Bounding an observable with 2-RDM conditions: 6 electrons in 6 orbitals of the molecule BN=C with its B–N bond stretched to 2.65 Å

The molecule CH₄BN (SMILES BN=C), with its B–N bond stretched from 1.33 to 2.65 Å. Bond lengths in Å: B–H5 1.17. We keep 6 electrons in 6 atom-centred combinations of RHF/6-31G orbitals, and freeze the other 16. They are 1 = sp(B→H5), 2 = s(H5), 3 = sp(N), 4 = p(N), 5 = p(B), 6 = sp(B→N).

H = Σ h_pq E_pq + ½ Σ (pq|rs)(E_pq E_rs − δ_qr E_ps), where E_pq = a_p†a_q + b_p†b_q, and a and b annihilate up and down electrons. Our bounds are for this finite model, defined by these rounded integrals, with h_pq = h_qp, (pq|rs) = (qp|rs) = (rs|pq) and all others zero. All energies are in millihartree.
h11 = −1790, h22 = −1626, h33 = −2724, h44 = −2261, h55 = −1647, h66 = −1820, h12 = −405, h13 = 7, h16 = −131, h23 = −6, h26 = 46, h36 = −77, h45 = −1
(11|11) = 649, (11|22) = 465, (11|33) = 222, (11|44) = 186, (11|55) = 484, (11|66) = 478, (22|22) = 868, (22|33) = 173, (22|44) = 151, (22|55) = 337, (22|66) = 323, (33|33) = 770, (33|44) = 607, (33|55) = 222, (33|66) = 286, (44|44) = 628, (44|55) = 189, (44|66) = 234, (55|55) = 470, (55|66) = 429, (66|66) = 509
(12|12) = 11, (13|13) = 1, (15|15) = 66, (16|16) = 57, (25|25) = 3, (26|26) = 7, (34|34) = 89, (35|35) = 1, (36|36) = 5, (45|45) = 1, (46|46) = 2, (56|56) = 32
(11|12) = 16, (11|13) = −3, (11|16) = 7, (11|23) = −2, (11|26) = −6, (11|36) = −20, (11|45) = −10, (22|12) = 7, (22|16) = −10, (22|23) = −5, (22|26) = −34, (22|36) = −12, (22|45) = −5, (33|12) = −3, (33|13) = −5, (33|16) = 23, (33|23) = 2, (33|26) = 9, (33|36) = −4, (33|45) = −4, (44|12) = −2, (44|13) = −4, (44|16) = 17, (44|23) = 1, (44|26) = 6, (44|36) = −1, (44|45) = −5, (55|13) = −1, (55|16) = 1, (55|23) = −1, (55|26) = 5, (55|36) = −14, (55|45) = −9, (66|12) = −4, (66|13) = −3, (66|16) = 22, (66|26) = 12, (66|36) = −11, (66|45) = −6
(12|16) = −1, (12|26) = −3, (13|16) = −6, (14|15) = −3, (15|25) = 4, (15|34) = 4, (15|35) = −1, (15|46) = 1, (15|56) = 16, (16|26) = 1, (16|36) = 2, (16|45) = 1, (25|34) = 1, (25|56) = 1, (26|36) = 1, (34|46) = 6, (34|56) = 6, (35|56) = −2, (36|45) = 2, (46|56) = 1

We want two-sided bounds on A = q2m3, a charge correlation of s(H5) and sp(N), in the lowest singlet. Which conditions matter for it? The variational 2-RDM (two-electron reduced density matrix) lower bound, or bootstrap, is a semidefinite program. Its unknowns are the one- and two-body moments (expectation values), and it minimizes ⟨H⟩ under conditions that the true state meets. The moments that it finds, the minimizer, need not be those of any state. They can be taken real, and averaged over spin rotations and the changes of orbitals' signs that leave H unchanged. We start with the sum rules ⟨N⟩ = 6, ⟨E_pq N⟩ = 6⟨E_pq⟩ and ⟨S²⟩ = 0, and with ⟨O†O⟩ ≥ 0 for every O that removes two electrons (the P condition), adds two (Q) or moves one (G). To bound A, we minimize ⟨A⟩ or ⟨−A⟩ instead, with the ceiling ⟨H⟩ ≤ −8631.96, which is just above the energy of the trial state. At each step we try further conditions, going on to larger ones, up to a limit, if none gains much. We shortlist them by their results, and from that list keep the cheapest that narrows the range at least nine tenths as much as the best. Tables also give the gain in the energy bound.

For orbital 1, say, α1 = a1†a1, β1 = b1†b1, α1′ = 1 − α1, n1 = E11, m1 = 2 − n1, q1 = n1 − 1, S1 is its spin, and s1 projects on single occupation. A configuration lists the number of electrons in each orbital. We compare with a trial state, here the lowest singlet eigenvector, at −8631.968. Its main configurations, with their weights rounded down, are 112200 23.1%, 112110 21.7%, 111201 11.3%, 202200 9.9%, 202110 7.9%, 022110 6.9%. Numbers are computed in floating point unless they are called proved. Proved bounds are rounded outwards. Unproved energies and gains can be off by 1 in their last digit, as we round them so that they add up. Working uses the printed numbers, an expectation value given without working uses the unrounded moments, and a 0 may be a small number rounded.

The trial state has ⟨A⟩ = −0.0066. Adding λA to H, made Hermitian, would change its energy by λ⟨A⟩ − ½χλ² to second order, with χ = 0.171 per hartree. So actual states with a small extra energy g can shift ⟨A⟩ by about √(2χg). P, Q and G bound the energy by −8635.849, which is g = 3.889 below the ceiling, and that suggests a range of ±0.0365. Diagonalizing H + λA for all λ shows that actual singlet states within that g shift it by −0.0381 and +0.0371 at most.

Step 1. The range is −0.0517 to 0.0341, a width of 0.0858. We always look at the end that is further from the trial state's value. Here that is the lower end, the minimizer of ⟨A⟩. We show a few of the moments, rounded, in units of 10⁻⁴. We mostly pick ones that differ a lot from the trial state's, or that A or a test below depends on.
moment | meaning | trial state | minimizer
q1 | excess electrons in sp(B→H5) | 481 | 892
q2 | excess electrons in s(H5) | −527 | −947
q1q5 | excess electrons in sp(B→H5) times excess electrons in p(B) | −428 | −913
q2m3 | excess electrons in s(H5) times holes in sp(N) | −66 | −517
q2n6 | excess electrons in s(H5) times electrons in sp(B→N) | −98 | −529
S2·S5 | spin correlation of s(H5) and p(B) | −166 | −306
E63 | an electron from sp(N) to sp(B→N) | 5859 | 6083
Against the trial state, the minimizer changes the terms of H that move no electrons by +0.83. Among the others, it saves most on moving an electron from sp(N) to sp(B→N) (−5.77).

In the first two steps we search separately for broken equations ⟨[H, E_pq]⟩ = 0, and may reserve a numbered test for one of them, even if other kinds of test promise more. To find the other numbered tests, we scan thousands of simple inequalities at the minimizer, and pick a few that it breaks, favouring short ones with a large estimated gain.

(1) An eigenstate's energy doesn't change to first order when sp(B→H5) is rotated into s(H5), so ⟨[H, E21]⟩ = 0. We write out the commutator's largest terms, with the moments as plain numbers, and add the others last.
⟨[H, E21]⟩ = ⟨−277 E21 + 381 E21n2 − 147 E21q5 + 162 E21m1 − 155 E21n6 + 403.5 q2 − 403.5 q1 + …⟩ = −277(0.966) + 381(0.4288) − 147(−0.6148) + 162(0.4264) − 155(0.252) + 403.5(−0.0947) − 403.5(0.0892) + 13.39 ≈ −44.63, which is impossible.

(2) An odd number of electrons in sp(B→H5), s(H5) and p(B) leaves a net spin. With Y = q1 + q2 + q5 and T = S1 + S2 + S5, Y + 2Tz is odd, so its square is at least 1, and averaging over rotations gives 3Y² + 4T² ≥ 3.
⟨Y²⟩ = ⟨3 − s1 − s2 − s5 + 2 q1q2 + 2 q1q5 + 2 q2q5⟩ = 30000 − 5843 − 5905 − 3710 + 2(−4063) + 2(−913) + 2(821) = 6232
⟨T²⟩ = ⟨¾ s1 + ¾ s2 + ¾ s5 + 2 S1·S2 + 2 S1·S5 + 2 S2·S5⟩ = ¾(5843) + ¾(5905) + ¾(3710) + 2(−4376) + 2(279) + 2(−306) = 2787.5
⟨3Y² + 4T² − 3⟩ = 3(6232) + 4(2787.5) − 30000 = −154, which is impossible. The trial state gives 270.

Erdahl's T1 condition is ⟨O†O + OO†⟩ ≥ 0 for any sum O of products of three annihilators. The three-body terms cancel.
(3) This tests the amplitude for moving an electron from s(H5) to sp(B→N) with the T1 operators u = a1a2b2, v = a1a2b6 and w = a2a5b5, writing (u,v) for ⟨u†v + vu†⟩.
(u,u) = ⟨α1α2β2 + α1′α2′β2′⟩ = ⟨½ − ½ s2 + ½ q1q2⟩ = 5000 − ½(5905) + ½(−4063) = 16
(v,v) = ⟨α1α2β6 + α1′α2′β6′⟩ = ⟨¼ − ¼ q1 − ¼ q2 + ¼ q1q2 + ¼ q1n6 + ¼ q2n6 + ⅓ S1·S2 − ⅓ S1·S6 − ⅓ S2·S6⟩ = 2500 − ¼(892) − ¼(−947) + ¼(−4063) + ¼(399) + ¼(−529) + ⅓(−4376) − ⅓(64) − ⅓(−75) = 10.5
(w,w) = ⟨α2α5β5 + α2′α5′β5′⟩ = ⟨½ − ½ s5 + ½ q2q5⟩ = 5000 − ½(3710) + ½(821) = 3555.5
(u,v) = ⟨−b6†b2 + b6†b2α1 + b6†b2α2⟩ = ⟨⅓ E62 − ½ E62m2 + ⅓ E62q1 + ⅙ E12E61⟩ = ⅓(−28) − ½(−206) + ⅓(−308) + ⅙(197) ≈ 23.8
(u,w) = ⟨−a5†b5†b2a1⟩ = ⟨−½ E51E52⟩ = −½(−436) = 218
(v,w) = ⟨−a1†b6†b5a5⟩ = ⟨−½ E15E65⟩ = −½(−97) = 48.5
For O = 19u − 17v − w, (O,O) = 361(16) + 289(10.5) + 3555.5 − 646(23.8) − 38(218) + 34(48.5) ≈ −9644, which is impossible. The trial state gives 8206.

T2 is like T1, but for products of a creator followed by two annihilators. T2′ extends T2 by letting each of its two squares add its own single annihilators, on any of the same orbitals, to O. Three sets in braces give the orbitals for each of O's three factors. Doublet or quartet limits O to that spin. The Brillouin conditions are ⟨[H, E_pq]⟩ = 0, which holds in any eigenstate.
A condition's cost is its number of Lagrange multipliers: one for an equation or inequality, and r(r + 1)/2 for each spin block with r rows, which makes 2034 for P, Q and G.
To search for good orbitals for a type of condition, we estimate the gains of many choices for the end that we look at, solve with up to three of the most promising, and list the best for that end. Other candidates may just take the orbitals of a numbered test. In all we solve with 9 conditions, and list 7.
condition | cost | energy gain | least ⟨A⟩ | greatest ⟨A⟩ | width
(1) alone | 1 | 0.000 | −0.0463 | 0.0288 | 0.0751
(2) alone | 1 | 0.012 | −0.0516 | 0.0340 | 0.0856
Brillouin conditions | 15 | 0.000 | −0.0451 | 0.0283 | 0.0734
T1 on {2}{1,5}{2,5,6} | 51 | 0.195 | −0.0499 | 0.0328 | 0.0827
T2′ on {1,4}†{2}{1,4} | 115 | 0.135 | −0.0503 | 0.0335 | 0.0838
doublet T2 on {4,5}†{1,2}{1,2,6} | 136 | 0.437 | −0.0493 | 0.0317 | 0.0810
T2 on {1,2,5,6}†{1,2}{2,5} | 484 | 0.700 | −0.0469 | 0.0315 | 0.0784
The Brillouin conditions close 0% of the energy gap, and 14% of the range. We keep the Brillouin conditions.

Step 2. We look at the lower end, the minimizer of ⟨A⟩.
moment | meaning | trial state | minimizer
q1q5 | excess electrons in sp(B→H5) times excess electrons in p(B) | −428 | −684
q2m3 | excess electrons in s(H5) times holes in sp(N) | −66 | −451
S1·S5 | spin correlation of sp(B→H5) and p(B) | 139 | 288
S2·S4 | spin correlation of s(H5) and p(N) | 148 | 290
E51² | a pair from sp(B→H5) to p(B) | −227 | −456

(4) This tests the amplitude for moving an electron from sp(B→H5) to s(H5) with the T1 operators u = a1a2b5, v = a1b2a5 and w = a2b2a5.
(u,u) = ⟨α1α2β5 + α1′α2′β5′⟩ = ⟨¼ + ¼ q1q2 + ¼ q1q5 + ¼ q2q5 + ⅓ S1·S2 − ⅓ S1·S5 − ⅓ S2·S5⟩ = 11
(v,v) = ⟨α1β2α5 + α1′β2′α5′⟩ = ⟨¼ + ¼ q1q2 + ¼ q1q5 + ¼ q2q5 − ⅓ S1·S2 + ⅓ S1·S5 − ⅓ S2·S5⟩ = 3141
(w,w) = ⟨α2β2α5 + α2′β2′α5′⟩ = ⟨½ − ½ s2 + ½ q2q5⟩ = 2314
(u,v) = ⟨−a2†b5†b2a5⟩ = ⟨⅔ S2·S5⟩ = −210
(u,w) = ⟨a5†b2†b5a1⟩ = ⟨⅙ E21 + ⅙ E21q5 + ⅓ E51E25⟩ = 1
(v,w) = ⟨−a2†a1 + a2†a1β2 + a2†a1α5⟩ = ⟨−⅓ E21 + ½ E21n2 + ⅙ E21q5 − ⅙ E51E25⟩ = −1666
For O = 19u + 2v + w, (O,O) = 361(11) + 4(3141) + 2314 + 76(−210) + 38(1) + 4(−1666) = −3737, which is impossible. The trial state gives 10269.

(5) This tests the amplitude for moving an electron from sp(B→H5) to s(H5) with the T2 operators u = E42a1, v = E41a2 and w = E41a1.
(u,u) = ⟨½ + ½ q1q2 − ½ q1q4 − ½ q2q4 − 2 S2·S4⟩ = 2384
(v,v) = ⟨½ + ½ q1q2 − ½ q1q4 − ½ q2q4 − 2 S1·S4⟩ = 3563
(w,w) = ⟨½ − ½ s1 − ½ q1q4⟩ = 1721
(u,v) = ⟨−¼ − ¼ q1q2 + ¼ q1q4 + ¼ q2q4 − S1·S2 + S1·S4 + S2·S4⟩ = 2916
(u,w) = ⟨½ E21 − ½ E21m1 + ½ E41E24⟩ = −1343
(v,w) = ⟨−½ E21m1 − ½ E21q4 − ½ E41E24⟩ = −1299
For O = 4u − 3v + w, (O,O) = 16(2384) + 9(3563) + 1721 − 24(2916) + 8(−1343) − 6(−1299) = −1002, which is impossible. The trial state gives 2435.

Braces limit O to some orbitals. We can ask that a few orbitals have a positive reduced density matrix, with only the electron numbers and spins that the other orbitals can complete. Its higher moments are new unknowns, shared with any other condition on those orbitals. A triangle inequality says that the probabilities of an occupation pattern on three spin orbitals and of its opposite have a nonnegative sum.
We solve with 18 conditions, and list 9.
condition | cost | energy gain | least ⟨A⟩ | greatest ⟨A⟩ | width
density matrix of {1,2,4} | 105 | 0.862 | −0.0401 | 0.0235 | 0.0636
(4) for every choice of orbitals | 120 | 0.041 | −0.0447 | 0.0278 | 0.0725
(5) for every choice of orbitals | 120 | 0.021 | −0.0449 | 0.0280 | 0.0729
T2 on {1,2,4} | 423 | 0.287 | −0.0431 | 0.0265 | 0.0696
all triangle inequalities | 440 | 0.015 | −0.0450 | 0.0278 | 0.0728
T2′ on {1,2,5} | 606 | 0.387 | −0.0427 | 0.0267 | 0.0694
density matrix of {1,2,5,6} | 860 | 3.336 | −0.0188 | 0.0060 | 0.0248
T1 on {1,2,3,5,6} | 875 | 1.998 | −0.0314 | 0.0160 | 0.0474
quartet T2 on {1,2,4,6}†{1,3,4,5,6}{2,3,4,5,6} | 1830 | 2.068 | −0.0318 | 0.0178 | 0.0496
We keep the density matrix of {1,2,5,6}.

For comparison, we add whole conditions to P, Q and G in place of ours.
condition | cost | energy gap | width | width with the Brillouin conditions too
all of T1 | 2695 | 0.880 | 0.0382 | 0.0325
all of T2′ | 30201 | 0.067 | 0.0102 | 0.0085

For the conditions that we kept, the Lagrange multipliers write A and −A as constants plus terms with nonnegative expectation values (sum-of-squares certificates, too long to print). Rounding them and the trial state, checking in exact arithmetic and rounding the result outwards proves −0.0189 ≤ ⟨A⟩ ≤ 0.0061.